Conserved strings in an Ising model with transverse fields on some sites on a graph of six sites and eight bonds

Each site has a spin ½ with Pauli matrices X, Y, Z, and a string is a product of these. Find the lowest eigenvalue E₀, and the next, of
  (a) H = −2Z₁Z₂ + Z₁Z₃ + Z₁Z₄ + 2Z₂Z₅ + Z₃Z₄ + 2Z₃Z₅ + 2Z₄Z₅ + 2Z₅Z₆ − X₅
  (b) H = 3Z₁Z₂ + 3Z₁Z₃ + 3Z₁Z₄ + 3Z₂Z₅ + 3Z₃Z₄ + 3Z₃Z₅ + 3Z₄Z₅ + 3Z₅Z₆ − X₄
  (c) H = Z₁Z₂ + Z₁Z₃ + Z₁Z₄ + Z₂Z₅ + Z₃Z₄ + Z₃Z₅ + Z₄Z₅ + Z₅Z₆ − X₂ − X₆

Lower bounds are rounded down. Percentages come from the rounded numbers as printed.

(a) A sum Σ aP of mutually anticommuting strings squares to Σ a², so it is at least −√(Σ a²). Splitting the terms into such groups,
  −X₅ + 2Z₂Z₅ ≥ −√(1 + 4) = −√5
  −2Z₁Z₂ + Z₁Z₃ + Z₁Z₄ + Z₃Z₄ + 2Z₃Z₅ + 2Z₄Z₅ + 2Z₅Z₆ ≥ −11 (term by term)
and E₀ ≥ −11 − √5 ≥ −13.2361.

The independent strings q₁ = Z₁Z₂, q₂ = Z₁Z₃, q₃ = Z₁Z₄ and q₄ = Z₂Z₆ commute with each other and with every term, so each can be set to ±1. Since Z₃Z₅ = q₁q₂·Z₂Z₅, Z₄Z₅ = q₁q₃·Z₂Z₅, Z₅Z₆ = q₄·Z₂Z₅, Z₁Z₂ = q₁, Z₁Z₃ = q₂, Z₁Z₄ = q₃, Z₃Z₄ = q₂q₃,
  H = −2q₁ + q₂ + q₃ + q₂q₃ + (2 + 2q₁q₂ + 2q₁q₃ + 2q₄)Z₂Z₅ − X₅.
Here Z₂Z₅ and X₅ anticommute. In a sector their sum is traceless, and gives a square root with either sign.

Each row is a sector. Its lowest level is the constant, if any, minus the length of each vector of coefficients.
q₁ q₂ q₃ q₄ | constant | coefficients of Z₂Z₅, X₅ | lowest level
+ + + + | 1 | (8, −1) | 1 − √65 ≈ −7.062
+ + + − | 1 | (4, −1) | 1 − √17 ≈ −3.123
+ + − + | −3 | (4, −1) | −3 − √17 ≈ −7.123
+ + − − | −3 | (0, −1) | −4
+ − + + | −3 | (4, −1) | −3 − √17 ≈ −7.123
+ − + − | −3 | (0, −1) | −4
+ − − + | −3 | (0, −1) | −4
+ − − − | −3 | (−4, −1) | −3 − √17 ≈ −7.123
− + + + | 5 | (0, −1) | 4
− + + − | 5 | (−4, −1) | 5 − √17 ≈ 0.877
− + − + | 1 | (4, −1) | 1 − √17 ≈ −3.123
− + − − | 1 | (0, −1) | 0
− − + + | 1 | (4, −1) | 1 − √17 ≈ −3.123
− − + − | 1 | (0, −1) | 0
− − − + | 1 | (8, −1) | 1 − √65 ≈ −7.062
− − − − | 1 | (4, −1) | 1 − √17 ≈ −3.123

Each choice of the q's and of the roots' signs holds two states. So E₀ = −3 − √17 ≈ −7.1231, with six states. The next level is 1 − √65, and the gap is 4 + √17 − √65 ≈ 0.0608. The first bound was 86% too low.

(b) Grouping the terms,
  −X₄ + 3Z₁Z₄ ≥ −√(1 + 9) = −√10
  3Z₁Z₂ + 3Z₁Z₃ + 3Z₃Z₄ + 3Z₂Z₅ + 3Z₃Z₅ + 3Z₄Z₅ + 3Z₅Z₆ ≥ −21 (term by term)
and E₀ ≥ −21 − √10 ≥ −24.1623.

The independent strings q₁ = Z₁Z₂, q₂ = Z₁Z₃, q₃ = Z₁Z₅ and q₄ = Z₅Z₆ commute with each other and with every term, so each can be set to ±1. Since Z₃Z₄ = q₂·Z₁Z₄, Z₄Z₅ = q₃·Z₁Z₄, Z₁Z₂ = q₁, Z₁Z₃ = q₂, Z₂Z₅ = q₁q₃, Z₃Z₅ = q₂q₃, Z₅Z₆ = q₄,
  H = 3q₁ + 3q₂ + 3q₁q₃ + 3q₂q₃ + 3q₄ + (3 + 3q₂ + 3q₃)Z₁Z₄ − X₄.
Here Z₁Z₄ and X₄ anticommute. In a sector their sum is traceless, and gives a square root with either sign.

q₁ q₂ q₃ q₄ | constant | coefficients of Z₁Z₄, X₄ | lowest level
+ + + + | 15 | (9, −1) | 15 − √82 ≈ 5.945
+ + + − | 9 | (9, −1) | 9 − √82 ≈ −0.055
+ + − + | 3 | (3, −1) | 3 − √10 ≈ −0.162
+ + − − | −3 | (3, −1) | −3 − √10 ≈ −6.162
+ − + + | 3 | (3, −1) | 3 − √10 ≈ −0.162
+ − + − | −3 | (3, −1) | −3 − √10 ≈ −6.162
+ − − + | 3 | (−3, −1) | 3 − √10 ≈ −0.162
+ − − − | −3 | (−3, −1) | −3 − √10 ≈ −6.162
− + + + | 3 | (9, −1) | 3 − √82 ≈ −6.055
− + + − | −3 | (9, −1) | −3 − √82 ≈ −12.055
− + − + | 3 | (3, −1) | 3 − √10 ≈ −0.162
− + − − | −3 | (3, −1) | −3 − √10 ≈ −6.162
− − + + | −9 | (3, −1) | −9 − √10 ≈ −12.162
− − + − | −15 | (3, −1) | −15 − √10 ≈ −18.162
− − − + | 3 | (−3, −1) | 3 − √10 ≈ −0.162
− − − − | −3 | (−3, −1) | −3 − √10 ≈ −6.162

Each choice of the q's and of the roots' signs holds two states. So E₀ = −15 − √10 ≈ −18.1623, with two states. The next level is −9 − √10, and the gap is 6. The first bound was 33% too low.

(c) Grouping the terms,
  −X₂ + Z₁Z₂ ≥ −√(1 + 1) = −√2
  −X₆ + Z₅Z₆ ≥ −√(1 + 1) = −√2
  Z₁Z₃ + Z₁Z₄ + Z₃Z₄ + Z₂Z₅ + Z₃Z₅ + Z₄Z₅ ≥ −6 (term by term)
and E₀ ≥ −6 − 2√2 ≥ −8.8285.

The independent strings q₁ = Z₁Z₃, q₂ = Z₁Z₄ and q₃ = Z₁Z₅ commute with each other and with every term, so each can be set to ±1. Since Z₂Z₅ = q₃·Z₁Z₂, Z₁Z₃ = q₁, Z₁Z₄ = q₂, Z₃Z₄ = q₁q₂, Z₃Z₅ = q₁q₃, Z₄Z₅ = q₂q₃,
  H = q₁ + q₂ + q₁q₂ + q₁q₃ + q₂q₃ + (1 + q₃)Z₁Z₂ − X₂ + Z₅Z₆ − X₆.
Here Z₁Z₂ and X₂ anticommute, and Z₅Z₆ and X₆ anticommute, while the two groups commute. In a sector both groups and their product are traceless, so each gives a square root with either sign.

q₁ q₂ q₃ | constant | coefficients of Z₁Z₂, X₂ | coefficients of Z₅Z₆, X₆ | lowest level
+ + + | 5 | (2, −1) | (1, −1) | 5 − √2 − √5 ≈ 1.350
+ + − | 1 | (0, −1) | (1, −1) | −√2 ≈ −1.414
+ − + | −1 | (2, −1) | (1, −1) | −1 − √2 − √5 ≈ −4.650
+ − − | −1 | (0, −1) | (1, −1) | −2 − √2 ≈ −3.414
− + + | −1 | (2, −1) | (1, −1) | −1 − √2 − √5 ≈ −4.650
− + − | −1 | (0, −1) | (1, −1) | −2 − √2 ≈ −3.414
− − + | −3 | (2, −1) | (1, −1) | −3 − √2 − √5 ≈ −6.650
− − − | 1 | (0, −1) | (1, −1) | −√2 ≈ −1.414

Each choice of the q's and of the roots' signs holds two states. So E₀ = −3 − √2 − √5 ≈ −6.6503, with two states. The next level is −1 − √2 − √5, and the gap is 2. The first bound was 33% too low.